Moment hierarchy for the spin-1/2 XXZ model on the J₁–J₂–J₃ triangular lattice, J = (1, 0.4, 0.8), Δ = 2

Spins 1/2 with Pauli matrices X, Y, Z sit on the infinite J₁–J₂–J₃ triangular lattice. Its 2D cell has one site (A), and A(1,0) is A shifted by (1,0) cells. Each cell's nine bonds form three symmetry classes:
class 1, J₁ = 1: A–A(1,0), A–A(0,1), A–A(1,−1) (first neighbours, making a connected net)
class 2, J₂ = 0.4: A–A(1,1), A–A(2,−1), A–A(1,−2) (second neighbours, making separate nets)
class 3, J₃ = 0.8: A–A(2,0), A–A(0,2), A–A(2,−2) (third neighbours, making separate nets)
H = Σ J (XᵢXⱼ + YᵢYⱼ + Δ ZᵢZⱼ) counts each bond once, with Δ = 2. Bound the ground-state energy per site, e.

Bounds and proved ranges are rounded outwards (lower ends down, upper ends up). Gaps and percentages come from the printed numbers.

Let t₁, t₂, t₃ be the means of ⟨XX + YY⟩ over each class and z₁, z₂, z₃ those of ⟨ZZ⟩ over each class. Then e = 3t₁ + 1.2 t₂ + 2.4 t₃ + 6z₁ + 2.4 z₂ + 4.8 z₃. Averaged over spin rotations about z, a bond has ⟨XX⟩ = ⟨YY⟩ = t/2. One bond splits into blocks with ZZ = −1 and 1, with levels −4, 0, 2 in class 1; −1.6, 0, 0.8 in class 2; −3.2, 0, 1.6 in class 3. Term by term, e ≥ −3 × 4 − 3 × 1.6 − 3 × 3.2 = −26.4000.

Any state bounds e from above. These repeat a unit along the given cell vectors, perhaps with commuting or disjoint gates on top, so that interval arithmetic can evaluate them on the infinite lattice.
optimized unit | repeated by | e ≤
four unentangled spins | (2,−2) (1,1) | −2.8 + 10⁻⁶
four spins with 36 commuting gates exp(−iθSᶻSᶻ), one a bond, in local axes | (2,−2) (1,1) | −3.2768
one 16-site cluster | (3,2) (2,−4) | −3.1633
one 12-site cluster joined by three 4-site gates | (4,−4) (1,2) | −3.2412

The matrix ⟨P†Q⟩ over any list of operators is positive semidefinite in every state. A ground state averaged over symmetries keeps its energy, so entries can be equated under translations and 12 point operations, and many vanish or coincide by spin symmetries and time reversal. Optimizing over the remaining entries, or moments, is a semidefinite program, whose dual certificate is verified in interval arithmetic. The list is centred on A, with 1 included, and reach is the sum of an operator's sites' distances from the centre, in bonds. For example, with A, A(1,0), A(1,1), A(2,0) as sites 0 to 3, the matrix's real part includes
P \ Q | X₀ | X₁ | X₂ | iZ₀Y₂ | iZ₀Y₃
X₀ | 1 | (1/2)t₁ | (1/2)t₂ | (1/2)t₂ | (1/2)t₃
X₁ | (1/2)t₁ | 1 | (1/2)t₁ | 0 | 0
X₂ | (1/2)t₂ | (1/2)t₁ | 1 | −z₂ | 0
iZ₀Y₂ | (1/2)t₂ | 0 | −z₂ | 1 | (1/2)t₁
iZ₀Y₃ | (1/2)t₃ | 0 | 0 | (1/2)t₁ | 1

rung | operators added (how many) | moments | e ≥ | relative gap to −3.2768 | seconds
1 | X, Y, Z to reach 1 (57); H's own bond strings to reach 1 (54) | 16 | −4.3869 | 34% | <0.1
2 | X, Y, Z to reach 2 (183) | 48 | −4.3869 | 34% | 0.1
3 | other Pauli strings on bonds to reach 2 (594) | 671 | −3.8196 | 17% | 2
4 | X, Y, Z to reach 4 (651); H's own bond strings to reach 2 (297) | 1233 | −3.7210 | 14% | 11

Starting from rung 3's −3.8196, each group of operators is either dropped or extended by one shell, and the extensions' gains were used to choose rung 4:
operators | e ≥ if dropped | next reach (how many) | moments | e ≥ if extended
X, Y, Z | −4.3869 | 3 (381) | 719 | −3.7490
H's own bond strings | −3.8196 | 2 (297) | 1121 | −3.8175
other Pauli strings on bonds | −4.3869 | not run | – | –
Of the extensions that were run, that of X, Y, Z gains most, 0.0706 or 13% of that rung's gap.

Rung 4 raises the −26.4000 found by hand to −3.7210, with a separate certificate that isn't printed. So −3.7210 ≤ e ≤ −3.2768, which is 0.4768 to 0.9210 below the unentangled state's −2.8. Minimizing and maximizing a mean under rung 3 and e ≤ −3.2768 bounds it too.
symmetry-averaged mean | rung 4, uncertified | best trial state | proved range
t₁ | −0.246 | −0.153 | −0.547 to 0.100
t₂ | 0.075 | 0.046 | −0.361 to 0.778
t₃ | −0.277 | −0.136 | not run
z₁ | −0.269 | −0.302 | not run
z₂ | 0.334 | 0.292 | not run
z₃ | −0.333 | −0.299 | −0.493 to −0.076
XX on A–A(2,1) (2 steps) | 0.077 | not run | −0.232 to 0.381
XX on A–A(3,0) (2 steps) | −0.003 | not run | −0.336 to 0.585
XX on A–A(3,2) (3 steps) | −0.035 | not run | −0.344 to 0.381
XX on A–A(4,1) (3 steps) | 0.003 | not run | not run
XX on A–A(4,3) (4 steps) | 0.021 | not run | not run

At other values of Δ, rung 3 and a state with commuting gates, its repeating unit and angles chosen afresh for each row, give these bounds, beside some of the rung's uncertified means:
Δ | e ≥ | e ≤ | relative gap | z₁ | z₂ | z₃ | XX on A–A(2,1)
0.5 | −2.3298 | −1.8345 | 27% | −0.11 | 0.03 | −0.16 | 0.14
1 | −2.7305 | −2.0784 | 31% | −0.15 | 0.08 | −0.23 | 0.13
1.5 | −3.2351 | −2.6510 | 22% | −0.20 | 0.18 | −0.30 | 0.11
2.5 | −4.4543 | −3.9211 | 14% | −0.31 | 0.45 | −0.39 | 0.06
3 | −5.1194 | −4.5774 | 12% | −0.34 | 0.54 | −0.41 | 0.05
4 | −6.5015 | −5.9130 | 10% | −0.38 | 0.65 | −0.44 | 0.03